The order of the levels of a potential that changes its power

In the continuum in three dimensions, H = −∇² + V(r) (ħ = 1, mass ½), with V(r) = 30r²/√(1 + r²). A level's label starts with its number of radial nodes plus one. In what order do the lowest levels come, and how short a proof does each step have?

Bounds are rounded outwards (lower ones down, upper ones up), and each staircase's heights away from the curve that it bounds, sometimes with an extra margin. Gaps between levels come from the printed numbers.

At a fixed energy ε, the reduced radial function obeys w″ = Qw, with Q = ℓ(ℓ + 1)/r² + (V − ε). By Sturm's theorem its zeros count the sector's levels below ε, and raising Q can only remove zeros. So a staircase above Q can prove that one level is below ε, and a staircase below Q that the next is above. The table lists consecutive levels from a validated integration, with the running number of states, not counting spin. It then gives the uncertified kinetic energy, the gap to the next level, between the middles of their intervals and relative to the lower one's kinetic energy, a separating ε, and the fewest steps found for the two staircases, with at most 60 each and round radii.

level | E between | states | ⟨T⟩ | gap | ε | steps
1s | 14.889 and 14.890 | 1 | 6.80 | 133% | 19 | 5 + 2
1p | 23.92 and 23.93 | 4 | 10.6 | 72% | 28 | 8 + 6
2s | 31.570 and 31.571 | 5 | 13.3 | 6.0% | – | none found
1d | 32.367 and 32.368 | 10 | 13.9 | 49% | 36 | 8 + 9
2p | 39.17 and 39.18 | 13 | 16.1 | 6.9% | – | none found
1f | 40.28 and 40.29 | 20 | 16.9 | 33% | 43 | 10 + 9
3s | 45.832 and 45.833 | 21 | 18.4 | 3.3% | – | none found
2d | 46.436 and 46.437 | 26 | 18.8 | 7.0% | – | none found
1g | 47.74 and 47.75 | 35 | 19.5 | – | – | –

Three of these pairs of staircases are written out below. On a step of height ±k², let a be k times its length. Then y = w′/w becomes k(y + k tanh a)/(k + y tanh a) for +k², and k(y − k tan a)/(k + y tan a) for −k². w starts at zero, and the last step adds a zero if it's entered with y < −k. A wall is an infinitely high step, which starts w at zero or ends the count. Each row gives the radius where a step ends, its height (proved in interval arithmetic), a, the new y and the zeros so far. The proof itself uses unrounded a and y.

For 1p < 28, Q = 2/r² − 28 + 30r²/√(1 + r²), and a staircase above Q must give at least one zero:
r | height | a | y | zeros
0.145 | wall | – | ∞ | 0
0.27 | 67.8 | 1.029 | 10.64 | 0
0.39 | 1.6 | 0.1518 | 4.778 | 0
0.77 | −10.5 | 1.231 | −0.8498 | 0
0.95 | −6.1 | 0.4446 | −2.424 | 0
1.2 | 1.1 | 0.2622 | −5.286 | 0
1.8 | 19.9 | 2.677 | 4.989 | 1
∞ | wall | – | – | 1

For 2s > 28, Q = 30r²/√(1 + r²) − 28, and a staircase below Q must give at most one zero:
r | height | a | y | zeros
0.74 | −28.1 | 3.923 | 5.347 | 1
0.94 | −14.8 | 0.7694 | 0.6908 | 1
1.1 | −8.7 | 0.4719 | −0.7277 | 1
1.35 | −3.6 | 0.4743 | −2.119 | 1
2.55 | 4.5 | 2.546 | −1.800 | 1
∞ | 43.2 | – | k ≈ 6.573 | 1

For 1d < 36, Q = 6/r² − 36 + 30r²/√(1 + r²), and a staircase above Q must give at least one zero:
r | height | a | y | zeros
0.28 | wall | – | ∞ | 0
0.45 | 42.8 | 1.112 | 8.129 | 0
0.59 | −0.8 | 0.1252 | 3.739 | 0
0.95 | −9.7 | 1.121 | −0.7786 | 0
1.15 | −5.4 | 0.4648 | −2.336 | 0
1.4 | 1.3 | 0.2850 | −4.683 | 0
2 | 19.2 | 2.629 | 6.010 | 1
∞ | wall | – | – | 1

For 2p > 36, Q = 2/r² − 36 + 30r²/√(1 + r²), and a staircase below Q must give at most one zero:
r | height | a | y | zeros
0.185 | 23.4 | 0.8949 | 6.777 | 0
0.3 | −11.2 | 0.3849 | 2.978 | 0
0.92 | −21.5 | 2.875 | 5.149 | 1
1.05 | −15 | 0.5035 | 1.741 | 1
1.2 | −11.4 | 0.5065 | −0.1026 | 1
1.35 | −7 | 0.3969 | −1.231 | 1
1.5 | −2.4 | 0.2324 | −1.968 | 1
1.7 | 2.3 | 0.3033 | −2.463 | 1
∞ | 8.6 | – | k ≈ 2.933 | 1

For 1f < 43, Q = 12/r² − 43 + 30r²/√(1 + r²), and a staircase above Q must give at least one zero:
r | height | a | y | zeros
0.36 | wall | – | ∞ | 0
0.52 | 53.3 | 1.168 | 8.864 | 0
0.65 | 8.6 | 0.3812 | 4.730 | 0
0.77 | −3.9 | 0.2370 | 2.694 | 0
1.1 | −8.6 | 0.9677 | −0.6702 | 0
1.25 | −6 | 0.3674 | −1.803 | 0
1.4 | −2.6 | 0.2419 | −3.039 | 0
1.6 | 2.4 | 0.3098 | −6.262 | 0
2.2 | 19.6 | 2.656 | 4.689 | 1
∞ | wall | – | – | 1

For 3s > 43, Q = 30r²/√(1 + r²) − 43, and a staircase below Q must give at most two zeros:
r | height | a | y | zeros
0.59 | −43.1 | 3.873 | 7.310 | 1
0.74 | −34.1 | 0.8759 | 0.1215 | 1
1.15 | −29.8 | 2.238 | 7.254 | 2
1.3 | −17 | 0.6185 | 1.918 | 2
1.45 | −12.1 | 0.5218 | −0.06186 | 2
1.6 | −7.2 | 0.4025 | −1.216 | 2
1.75 | −2.3 | 0.2275 | −1.924 | 2
2 | 2.5 | 0.3953 | −2.452 | 2
∞ | 10.6 | – | k ≈ 3.256 | 2